Making a bootstrap see the offset charge of three capacitively coupled Josephson junctions

Superconducting islands 1, 2 and 3 and the ground, 0, are joined by the junctions 1–2, 1–3 (area 0.75) and 3–0 (area 0.5). A junction of the default area, 1, has capacitance C and Josephson energy 0.5, in units of e²/2C. A further capacitance 0.5C joins each of 1–0, 2–0 and 3–0. H = 4(n − g)ᵀc⁻¹(n − g) + V, where c is the capacitance matrix in units of C, nⱼ = −i ∂/∂φⱼ counts Cooper pairs, with no cut-off, the offset charges are g = (0.5, 0, 0), and
  V = −0.25 cos φ₃ − 0.375 cos(φ₁ − φ₃) − 0.5 cos(φ₁ − φ₂).
Bound the ground energy E₀.

Bounds, including those on the charging energy, ε and the shift, are rounded outwards (lower ones down, upper ones up). Gaps and percentages come from the printed numbers.

Here c = [2.25, −1, −0.75; −1, 1.5, 0; −0.75, 0, 1.75], so the charging energy at g = 0 is (168n₁² + 224n₁n₂ + 144n₁n₃ + 216n₂² + 96n₂n₃ + 152n₃²)/53. With the offsets it is (168n₁² + 224n₁n₂ + 144n₁n₃ + 216n₂² + 96n₂n₃ + 152n₃² − 168n₁ − 112n₂ − 72n₃ + 42)/53. With uⱼ = exp(iφⱼ), n − g has the same commutators as n, so squares alone can't prove more than the ground energy at g = 0. But charges are integers, which makes each of these products P nonnegative:
  n₁(n₁ − 1), n₂(n₂ − 1), n₃(n₃ − 1), (n₁ + n₂)(n₁ + n₂ − 1), (n₁ + n₃)(n₁ + n₃ − 1), (n₂ + n₃)(n₂ + n₃ − 1), (n₁ − n₃)(n₁ − n₃ − 1), (n₁ − n₂)(n₁ − n₂ − 1), (n₂ − n₃)(n₂ − n₃ − 1), (n₁ + n₂ + n₃)(n₁ + n₂ + n₃ − 1)

Subtracting
  0.4n₁(n₁ − 1) + 1.2(n₁ + n₂)(n₁ + n₂ − 1) + 0.3(n₁ + n₃)(n₁ + n₃ − 1) + 0.9(n₁ + n₂ + n₃)(n₁ + n₂ + n₃ − 1)
leaves the charging energy (196n₁² + 14n₁n₂ + 168n₁n₃ + 1047n₂² + 6n₂n₃ + 884n₃² − 196n₁ − 7n₂ − 84n₃ + 420)/530, which is at least 0.7 for all real n. Its offset can only raise the energy, so E₀ ≥ 0.7 + min ε, where ε is the local energy of any exp F under (196n₁² + 14n₁n₂ + 168n₁n₃ + 1047n₂² + 6n₂n₃ + 884n₃²)/530 + V. Take
  F = 0.12 cos φ₃ + 0.17 cos(φ₁ − φ₃) + 0.18 cos(φ₁ − φ₂)
  ∂₁F = −0.17 sin(φ₁ − φ₃) − 0.18 sin(φ₁ − φ₂)
  ∂₂F = 0.18 sin(φ₁ − φ₂)
  ∂₃F = −0.12 sin φ₃ + 0.17 sin(φ₁ − φ₃)
  ε = (−197265 − 81600 cos φ₁ − 132100 cos φ₃ − 218550 cos(φ₁ − φ₃) − 218900 cos(φ₁ − φ₂) − 16524 cos(φ₂ − φ₃) + 31824 cos 2φ₃ + 81600 cos(φ₁ − 2φ₃) + 8748 cos(φ₁ − φ₂ + φ₃) − 8748 cos(φ₁ − φ₂ − φ₃) + 65892 cos(2φ₁ − 2φ₃) + 16524 cos(2φ₁ − φ₂ − φ₃) + 99549 cos(2φ₁ − 2φ₂))/2650000
A sum of squares proves ε ≥ −0.27, so E₀ ≥ 0.43. On the charge states (0, 0, 0), (0, 0, 1), (0, 1, 0), (1, −1, 0), (1, 0, −1), (1, 0, 0),
  H = [42/53, −0.125, 0, −0.25, −0.1875, 0; −0.125, 122/53, 0, 0, 0, −0.1875; 0, 0, 146/53, 0, 0, −0.25; −0.25, 0, 0, 146/53, 0, 0; −0.1875, 0, 0, 0, 122/53, −0.125; 0, −0.1875, −0.25, 0, −0.125, 42/53],
and the vector (1, 0.2, 0.12, 0.12, 0.2, 1) gives E₀ ≤ 0.702.

Level L imposes ⟨O†O⟩ ≥ 0 on products of up to L of V's exponentials, or up to L − 1 and one charge, and ⟨O†PO⟩ ≥ 0 on products of up to L − 1. The duals are checked exactly. The gap is the distance to the best upper bound, relative to the shift E₀(g) − E₀(0) ≈ 0.747.

L | free moments | lower bound without P | with P | gap | seconds
1 | 30 | −0.15 | 0.51 | 0.22 | 0.06
2 | 238 | −0.0733 | 0.6704 | 0.0048 | 3

A trial state with all |nⱼ| ≤ 9 gives E₀ ≤ 0.6740. At g = 0, level 2 with P and a similar trial state put E₀(0) in [−0.07324, −0.07291], so the shift lies in [0.74331, 0.74724].

kept at level 2 (selected cases) | lower bound | part of the full gain
no P | −0.0733 | 0%
only ⟨P⟩ ≥ 0 | 0.6302 | 94.6%
only single islands' P | 0.2798 | 47.5%
only P = n₁(n₁ − 1) | 0.2798 | 47.5%
only P = n₂(n₂ − 1) | −0.0733 | 0%
only P = n₃(n₃ − 1) | −0.0733 | 0%
only P = (n₁ + n₂)(n₁ + n₂ − 1) | 0.4488 | 70.2%
only P = (n₁ + n₃)(n₁ + n₃ − 1) | 0.2581 | 44.6%
only P = (n₂ + n₃)(n₂ + n₃ − 1) | −0.0733 | 0%
only P = (n₁ + n₂ + n₃)(n₁ + n₂ + n₃ − 1) | 0.3980 | 63.4%
everything | 0.6704 | 100%

The last optimum without P has ⟨n⟩ = g, and its least ⟨P⟩ is ⟨(n₁ + n₂ + n₃)(n₁ + n₂ + n₃ − 1)⟩ = −0.25, which no integer charge allows.

As the first offset varies:

g₁ | E₀, from level 2 and a trial state
0 | [−0.07324, −0.07291]
0.1 | [−0.04218, −0.04176]
0.2 | [0.05111, 0.05162]
0.3 | [0.20635, 0.20698]
0.4 | [0.42277, 0.42362]